Zero-point isotope shift between ²⁰⁵Tl³⁵Cl and ²⁰⁵Tl³⁷Cl

The ¹Σ⁺ state of ²⁰⁵Tl³⁵Cl, not rotating, is modelled in cm⁻¹ on the whole line by

H = −0.953696 d²/dx² + V, V = 21310y² + 1800y⁴ − 400y⁵, y = 1 − e⁻ˣ < 1.

Here x = 1.3(r − 2.51) for a bond length r in Å, and the reduced mass 29.8726 u gives the kinetic coefficient K = 0.953696. V was fitted to CCSD(T)/def2-TZVPP energies from 2.30 to 2.88 Å (rms error 1 cm⁻¹ about its unrounded minimum) and made to keep a single well outside that range; the rounded numbers define H.

For ²⁰⁵Tl³⁷Cl (reduced mass 31.3179 u) V is the same and K = 0.909684. With E(K) the lowest eigenvalue, bound Δ = E(0.953696) − E(0.909684), and the rms spread of r in ²⁰⁵Tl³⁵Cl. All claims are about this model, not about experiment.

Bounds, including derived ones and any figure marked "at least", are rounded outwards (lower ones down, upper ones up). Percentages of Δ come from the printed bounds, and ⟨V⟩ is the printed upper bound less the kinetic energy.

Sturm's theorem gives V ≥ 21320y² − 0.015, a Morse curve, so at each K used below

E(K) ≥ √(21320K) − K/4 − 0.015.

This is 142.3396 for ²⁰⁵Tl³⁵Cl and 139.0215 for ²⁰⁵Tl³⁷Cl. The state exp(−px − be⁻ˣ) has kinetic energy Kp/2. For ²⁰⁵Tl³⁵Cl, p = 149.1 and b = 149.6 give 71.0980368 and ⟨V⟩ ≈ 71.2835233, so E ≤ 142.3815601, with energy variance 0.01118. For ²⁰⁵Tl³⁷Cl, p = 152.7 and b = 153.2 give 69.4543734 and ⟨V⟩ ≈ 69.6070722, so E ≤ 139.0614456, with energy variance 0.01049. From V ≥ 21300y², the next levels are at least 425.4 and 415.5. Temple's inequality subtracts 0.01118/283.02 and 0.01049/276.44, leaving the lower bounds 142.3815205 and 139.0614075.

Subtracting gives 3.278 ≤ Δ ≤ 3.361 with the Morse bound. But H is linear in K, so E(K) is concave, and the slope Δ/0.044012 lies between those of chords reaching a distance h further out on either side, to fictitious masses. Errors in E are then multiplied by 0.044012/h, while curvature costs more as h grows. With h = 0.04, the Morse formula gives E(0.993696) ≥ 145.2893 and E(0.869684) ≥ 135.9353, so

(145.2893 − 142.3815601)/0.04 ≤ Δ/0.044012 ≤ (139.0614456 − 135.9353)/0.04, or 3.19 ≤ Δ ≤ 3.44.

The table repeats this with three grades of bound on E, each also calculated at the fictitious masses. The last multiplies the trial state by a sextic in y (5 ms per mass), which gives [142.3815501, 142.3815502] and [139.0614353, 139.0614354] for the two real ones.

Δ from | Morse | Temple | Temple, 7 functions
subtraction | [3.278, 3.361] | [3.320074, 3.320153] | [3.3201147, 3.3201149]
h = 0.5 | [2.9, 4.1] | [2.9, 4.1] | [2.9, 4.1]
h = 0.1 | [3.17, 3.48] | [3.19, 3.46] | [3.19, 3.46]
h = 0.04 | [3.19, 3.44] | [3.24, 3.40] | [3.24, 3.40]
h = 0.009 | [3.06, 3.57] | [3.273, 3.369] | [3.273, 3.369]
h = 0.002 | [2.3, 4.3] | [3.278, 3.363] | [3.279, 3.362]

With the Morse bound, subtraction (2.5% of Δ) beats the best chords (7.5%, at h = 0.04). With Temple's, subtraction (0.0024% of Δ) beats the best chords (2.6%, at h = 0.002). With 7 functions, subtraction (6.0×10⁻⁶% of Δ) beats the best chords (2.5%, at h = 0.002). The table's best ends give 3.3201147 ≤ Δ ≤ 3.3201149 cm⁻¹. The harmonic rule √21310·(√0.953696 − √0.909684) = 3.32834 is too high by at least 0.0082; less the Morse term 0.044012/4 it is 3.31734, too low by at least 0.0027.

The slope dE/dK is ⟨−d²/dx²⟩. Chords to K = 0.953696 ± 0.001, with 11 functions, put it between 74.534 and 74.574, so Heisenberg's inequality gives Var x ≥ 1/(4·74.574). In the other direction, the sum rule Σₙ(Eₙ − E₀)|x₀ₙ|² = 0.953696 gives Var x ≤ 0.953696/(E₁ − E₀). From V ≥ 21400y² − 2, E₂ ≥ 706, and Lehmann's method with 10 functions proves E₁ − E₀ ≥ 283.451. Dividing by the scale 1.3 Å⁻¹, the rms spread of r in ²⁰⁵Tl³⁵Cl lies in [4.4538, 4.4620] pm. A grid solution has 4.4582 pm, with 0.34% of the sum rule beyond n = 1 (both uncertified). The harmonic value 4.44886 pm is too low by at least 0.0049 pm.

Gaps and ratios use the printed bounds unless stated. Intermediate decimals and uncertified values are each rounded from full precision, but the Morse term is subtracted from the harmonic rule as printed.